An organic radical with 19 nuclei, in a field

An electron spin 1/2 has H = 40 Sᶻ + Σ A S·I (model values, MHz) with 6 × ¹⁹F (I = 1/2, A = 12), 2 × ²H (I = 1, A = 10), 3 × ¹⁹F (I = 1/2, A = 5), 6 × ¹⁹F (I = 1/2, A = 3), 1 × ¹⁹F (I = 1/2, A = −1) and 1 × ¹³C (I = 1/2, A = −20). Bound the lowest energy E at M = Sᶻ + Σ Iᶻ = −4, 0 and 3.

Bounds are rounded outwards (lower ones down, upper ones up), and the pieces' minima and the coefficients in Hψ/ψ are rounded down. Gains and percentages come from the printed bounds.

A star of bonds has no sign problem, so by Perron–Frobenius each group's total spin K is maximal in the lowest state, K = (3, 2, 3/2, 3, 1/2, 1/2). Give each a piece A S·K + βSᶻ − μm, with m = Sᶻ + Kᶻ. These sum to H − μM if Σβ = 40 + 5μ, and then E ≥ μM + the sum of their minima. Their lower Breit–Rabi levels are −A/4 − μm − ½√(A²(K+½)² + 2Aβm + β²), or AK/2 ± β/2 − μm in the stretched states m = ±(K+½). With μ = 0, β = (14, 15, 8, 3, 0, 0) gives E ≥ −29.458 − 20.528 − 9.061 − 7.159 − 0.250 − 5.000 = −71.456 at every M.

Barta's bound is E ≥ min Hψ/ψ for any ψ > 0, with the off-diagonal elements made negative. View a group as 2K qubits with n up, and take ψ = Π zⁿ. To the diagonal energy, flip-flops add −Σ|A|z(2K − n)/2 with the electron up, and −Σ|A|n/(2z) with it down.

M = −4. The basis state Sᶻ = −1/2, Kᶻ = (3, −1, −3/2, −3, −1/2, −1/2) gives E ≤ −(40 + 12×3 − 10×1 − 5×3/2 − 3×3 + 1×1/2 + 20×1/2)/2 = −30. With μ = −1.6 the minima are:
  A = 12, β = 12, at m = 1/2: −3 + 0.8 − ½√(42² + 144 + 12²) ≥ −24.850
  A = 10, β = 8, at m = −1/2: −2.5 − 0.8 − ½√(25² − 80 + 8²) ≥ −15.639
  A = 5, β = 7, at m = 0: −1.25 − ½√(10² + 7²) ≥ −7.354
  A = 3, β = 10, at m = −3/2: −0.75 − 2.4 − ½√(10.5² − 90 + 10²) ≥ −8.633
  A = −1, β = −2, at m = 0: 0.25 − ½√(1² + 2²) ≥ −0.869
  A = −20, β = −3, at m = 0: 5 − ½√(20² + 3²) ≥ −5.112
So E ≥ −24.850 − 15.639 − 7.354 − 8.633 − 0.869 − 5.112 + 6.4 = −56.057. With z = (1.05, 0.747, 0.272, 0.147, 1, 1), Hψ/ψ is at least:
  electron up, Σn = 6: −77.603 + 12.3n₁ + 8.735n₂ + 3.18n₃ + 1.72n₄, least at (0, 0, 0, 4, 1, 1): −70.723
  electron down, Σn = 7: 11 − 11.715n₁ − 11.694n₂ − 11.692n₃ − 11.705n₄, least at (6, 0, 0, 1, 0, 0): −70.995
So E ≥ −70.995 by Barta. Diagonalizing 485 states certifies [−46.7570, −46.7569], with ⟨Kᶻ⟩ ≈ (0.23, −0.04, −0.79, −2.43, −0.49, −0.28).

M = 0. The basis state Sᶻ = −1/2, Kᶻ = (3, 2, −1/2, −3, −1/2, −1/2) gives E ≤ −(40 + 12×3 + 10×2 − 5×1/2 − 3×3 + 1×1/2 + 20×1/2)/2 = −47.5. With μ = −1.5 the minima are:
  A = 12, β = 11.7, at m = 3/2: −3 + 2.25 − ½√(42² + 421.2 + 11.7²) ≥ −24.845
  A = 10, β = 8.9, at m = 3/2: −2.5 + 2.25 − ½√(25² + 267 + 8.9²) ≥ −15.833
  A = 5, β = 6.2, at m = 0: −1.25 − ½√(10² + 6.2²) ≥ −7.134
  A = 3, β = 10.4, at m = −3/2: −0.75 − 2.25 − ½√(10.5² − 93.6 + 10.4²) ≥ −8.586
  A = −1, β = −1.9, at m = 0: 0.25 − ½√(1² + 1.9²) ≥ −0.824
  A = −20, β = −2.8, at m = −1 (stretched): −5 + 1.4 − 1.5 ≥ −5.100
So E ≥ −24.845 − 15.833 − 7.134 − 8.586 − 0.824 − 5.100 = −62.322. With z = (1.4, 1.4, 1.4, 1, 1, 1), Hψ/ψ is at least:
  electron up, Σn = 10: −119.4 + 14.4n₁ + 12n₂ + 6n₃ + 3n₄, least at (0, 0, 2, 6, 1, 1): −89.4
  electron down, Σn = 11: 11 − 10.286n₁ − 8.572n₂ − 4.286n₃ − 3n₄, least at (6, 4, 1, 0, 0, 0): −89.29
So E ≥ −89.4 by Barta. Diagonalizing 864 states certifies [−54.420, −54.419], with ⟨Kᶻ⟩ ≈ (1.76, 1.08, 0.10, −1.72, −0.49, −0.38).

M = 3. The basis state Sᶻ = −1/2, Kᶻ = (3, 2, 3/2, −2, −1/2, −1/2) gives E ≤ −(40 + 12×3 + 10×2 + 5×3/2 − 3×2 + 1×1/2 + 20×1/2)/2 = −54. With μ = −1.33 the minima are:
  A = 12, β = 10.85, at m = 3/2: −3 + 1.995 − ½√(42² + 390.6 + 10.85²) ≥ −24.840
  A = 10, β = 7.7, at m = 3/2: −2.5 + 1.995 − ½√(25² + 231 + 7.7²) ≥ −15.632
  A = 5, β = 7.3, at m = 1: −1.25 + 1.33 − ½√(10² + 73 + 7.3²) ≥ −7.442
  A = 3, β = 11.7, at m = −3/2: −0.75 − 1.995 − ½√(10.5² − 105.3 + 11.7²) ≥ −8.700
  A = −1, β = −1.7, at m = 0: 0.25 − ½√(1² + 1.7²) ≥ −0.737
  A = −20, β = −2.5, at m = −1 (stretched): −5 + 1.25 − 1.33 ≥ −5.080
So E ≥ −24.840 − 15.632 − 7.442 − 8.700 − 0.737 − 5.080 − 3.99 = −66.421. With z = (1.8, 2.4, 5.7, 10, 1, 1), Hψ/ψ is at least:
  electron up, Σn = 13: −267.05 + 16.8n₁ + 17n₂ + 16.75n₃ + 16.5n₄, least at (2, 0, 3, 6, 1, 1): −84.2
  electron down, Σn = 14: 11 − 9.334n₁ − 7.084n₂ − 2.939n₃ − 1.65n₄, least at (6, 4, 3, 1, 0, 0): −83.807
So E ≥ −84.2 by Barta. Diagonalizing 627 states certifies [−58.839, −58.838], with ⟨Kᶻ⟩ ≈ (2.42, 1.58, 0.87, −0.53, −0.49, −0.43).

Each bound's distance from the upper end of E's enclosure, relative to that end's gain below the basis state. The last two bounds optimize a log ψ that is quadratic in the n's:
M | gain | pieces | Barta | quadratic, lower | quadratic, upper
−4 | 16.7569 | 56% | 145% | −46.99 (1.4%) | −46.7554 (<0.01%)
0 | 6.919 | 114% | 506% | −55.80 (20%) | −54.391 (0.40%)
3 | 4.838 | 157% | 524% | −60.81 (41%) | −58.775 (1.3%)